A one-dimensional cluster ABCD with contact forces

The real line holds one particle A of mass 1, one particle B of mass 2, one particle C of mass 1 and one particle D of mass 1. H = Σpᵢ²/2mᵢ + Σgᵢⱼδ(xᵢ − xⱼ) over six pairs (ħ = 1), where g(AB) = 1, g(AC) = −1, g(AD) = −3, g(BC) = −4, g(BD) = −3 and g(CD) = −1. Is ABCD stable, and where is the bottom E of its spectrum?

Decimal bounds, including those on the margin of stability, are rounded outwards (lower ones down, upper ones up). Percentages come from the printed bounds.

A pair of reduced mass μ has the cusp exp(−κ|x|), with κ = −μg: κ(AB) = −1 × 2/3 = −2/3, κ(AC) = 1 × 1/2 = 1/2, κ(AD) = 3 × 1/2 = 3/2, κ(BC) = 4 × 2/3 = 8/3, κ(BD) = 3 × 2/3 = 2 and κ(CD) = 1 × 1/2 = 1/2. So AC is bound at −½ × 1/2 × 1 = −1/4, AD is bound at −½ × 3/2 × 3 = −9/4, BC is bound at −½ × 8/3 × 4 = −16/3, BD is bound at −½ × 2 × 3 = −3 and CD is bound at −½ × 1/2 × 1 = −1/4.

Hall–Post: the internal kinetic energy is the sum of the pairs' relative ones with weights (mᵢ + mⱼ)/5, and each weight divides that pair's energy. Dropping the AB repulsion leaves E ≥ −(1/4)/(2/5) − (9/4)/(2/5) − (16/3)/(3/5) − 3/(3/5) − (1/4)/(2/5) = −1495/72 ≥ −20.7639.

Barta: E is at least the least Hψ/ψ of any positive ψ. The product ψ of the six cusps cancels every δ, and decays in each gap at the rate a = Σκ of the pairs spanning it. With vᵢ = −∂ᵢ ln ψ/mᵢ, the twelve orderings up to reflection have
ordering | a | v | Hψ/ψ = −Σ½mv² | probability
ABCD | 4/3, 20/3, 4 | −4/3, −8/3, 8/3, 4 | −176/9 | 0.0654
ABDC | 4/3, 20/3, 11/3 | −4/3, −8/3, 3, 11/3 | −173/9 | 0.0713
ACBD | 4/3, 4, 4 | −4/3, −8/3, 0, 4 | −112/9 | 0.1089
ACDB | 4/3, 4, 4 | −4/3, −8/3, 0, 2 | −76/9 | 0.1089
ADBC | 4/3, 7/3, 11/3 | −4/3, −1, −2/3, 11/3 | −77/9 | 0.2037
ADCB | 4/3, 7/3, 4 | −4/3, −1, −5/3, 2 | −61/9 | 0.1868
BACD | 4, 20/3, 4 | −2, −8/3, 8/3, 4 | −172/9 | 0.0218
BADC | 4, 20/3, 11/3 | −2, −8/3, 3, 11/3 | −169/9 | 0.0238
BCAD | 4, 7/3, 4 | −2, 5/3, −5/3, 4 | −133/9 | 0.0623
BDAC | 4, 4, 11/3 | −2, 0, 1/3, 11/3 | −97/9 | 0.0396
CABD | 11/3, 4, 4 | −11/3, −1/3, 0, 4 | −133/9 | 0.0396
CBAD | 11/3, 7/3, 4 | −11/3, 2/3, −5/3, 4 | −149/9 | 0.0679
The least value, in ABCD, proves E ≥ −176/9 ≥ −19.5556. The probabilities go as 1/Πa, and averaging with their unrounded values gives E ≤ −20944/1767 ≤ −11.8528.

The v need not be a gradient. Squaring ∂ᵢ + mᵢvᵢ proves E ≥ −max Σ½mv² whenever the separation speeds of two neighbours, before and after their exchange, add up to at least −2g: −2 for AB, 2 for AC, 6 for AD, 8 for BC, 6 for BD and 2 for CD. The optimum rounds to this, with v reversed and negated in mirror images.
ordering | v | Σ½mv²
ABCD | −1.12, −2.15, 2.21, 3.21 | 12.8438
ABDC | −1.16, −2.13, 2.22, 3.22 | 12.8581
ACBD | −1.72, −3.04, 0.6, 3.58 | 12.8682
ACDB | −2.13, −2.71, −0.4, 2.62 | 12.8849
ADBC | −2.71, −1.53, 0.12, 4 | 12.8569
ADCB | −2.81, −1.12, −1.43, 2.69 | 12.8338
BACD | −1.48, −2.45, 2.14, 3.29 | 12.8935
BADC | −1.47, −2.5, 2.29, 3.14 | 12.83775
BCAD | −2.21, 1.77, −0.82, 3.49 | 12.8768
BDAC | −2.34, −0.1, 1.11, 3.69 | 12.9047
CABD | −3.46, −0.14, −0.06, 3.7 | 12.8442
CBAD | −3.35, 0.67, −1.41, 3.41 | 12.86825
In ADBC, for instance, AD has 1.18 + 4.82 = 6 with DABC, DB has 1.65 + 4.35 = 6 with ABDC and BC has 3.88 + 4.12 = 8 with ADCB. Hence E ≥ −12.9047.

For an upper bound, let the rate in a gap depend freely on the two groups that it separates: a = 1.9 for A–BCD, 4.6 for B–ACD, 3.7 for C–ABD, 3.7 for D–ABC, 6.2 for AB–CD, 4.5 for AC–BD and 3.1 for AD–BC.
ordering | probability, rounded to sum to 1 | v | Σ½mv² | contacts Σga
ABCD | 0.0830 | −1.9, −2.15, 2.5, 3.7 | 16.40 | 1.9 − 24.8 − 3.7 = −26.6
ABDC | 0.0830 | −1.9, −2.15, 2.5, 3.7 | 16.40 | 1.9 − 18.6 − 3.7 = −20.4
ACBD | 0.1143 | −1.9, −2.6, 0.4, 3.7 | 12.19 | −1.9 − 18 − 11.1 = −31
ACDB | 0.0920 | −1.9, −2.6, −0.1, 2.3 | 10.48 | −1.9 − 4.5 − 13.8 = −20.2
ADBC | 0.1660 | −1.9, −1.2, −0.3, 3.7 | 9.460 | −5.7 − 9.3 − 14.8 = −29.8
ADCB | 0.1335 | −1.9, −1.2, −1.5, 2.3 | 8.940 | −5.7 − 3.1 − 18.4 = −27.2
BACD | 0.0343 | −2.3, −1.6, 2.5, 3.7 | 16.54 | 4.6 − 6.2 − 3.7 = −5.3
BADC | 0.0343 | −2.3, −1.6, 2.5, 3.7 | 16.54 | 4.6 − 18.6 − 3.7 = −17.7
BCAD | 0.0685 | −2.3, 1.5, −0.6, 3.7 | 13.44 | −18.4 − 3.1 − 11.1 = −32.6
BDAC | 0.0472 | −2.3, 0.1, 0.8, 3.7 | 12.46 | −13.8 − 13.5 − 3.7 = −31
CABD | 0.0587 | −3.7, −0.8, 0.4, 3.7 | 14.17 | −3.7 + 4.5 − 11.1 = −10.3
CBAD | 0.0852 | −3.7, 0.3, −0.6, 3.7 | 13.96 | −14.8 + 3.1 − 11.1 = −22.8
The unrounded entries give E ≤ −12.4064, and sums of 3, 8 and 24 such functions give −12.4754, −12.5405 and −12.5690 (1.2 s).

Against E ≤ −12.5690, relative gaps are 65% for Hall–Post, 56% for Barta and 2.3% for the unrounded v, whose bound is −12.8619 (30 ms). Dropping the AB repulsion lowers that to −13.969. Uncertified, the optimum's multipliers (and the trial state) give probability 0.132 (0.156) to ADBC, 0.117 (0.119) to ACBD and 0.098 (0.118) to ADCB, the trial state's three likeliest orderings, while ⟨δ⟩ is 0.89 (1.07) for AB, 1.17 (1.20) for AC, 1.71 (1.62) for AD, 2.87 (2.87) for BC, 2.39 (2.33) for BD and 1.69 (1.69) for CD.

The same bound on the fragments gives thresholds of at least −9.9338 for A + BCD, −91/12 for AD + BC, at least −5.3693 for D + ABC, at least −5.0847 for C + ABD, −13/4 for AC + BD, at least −3.2198 for B + ACD and −1/4 for AB + CD. So ABCD is stable, by at least 2.6352, or about 21% of |E|.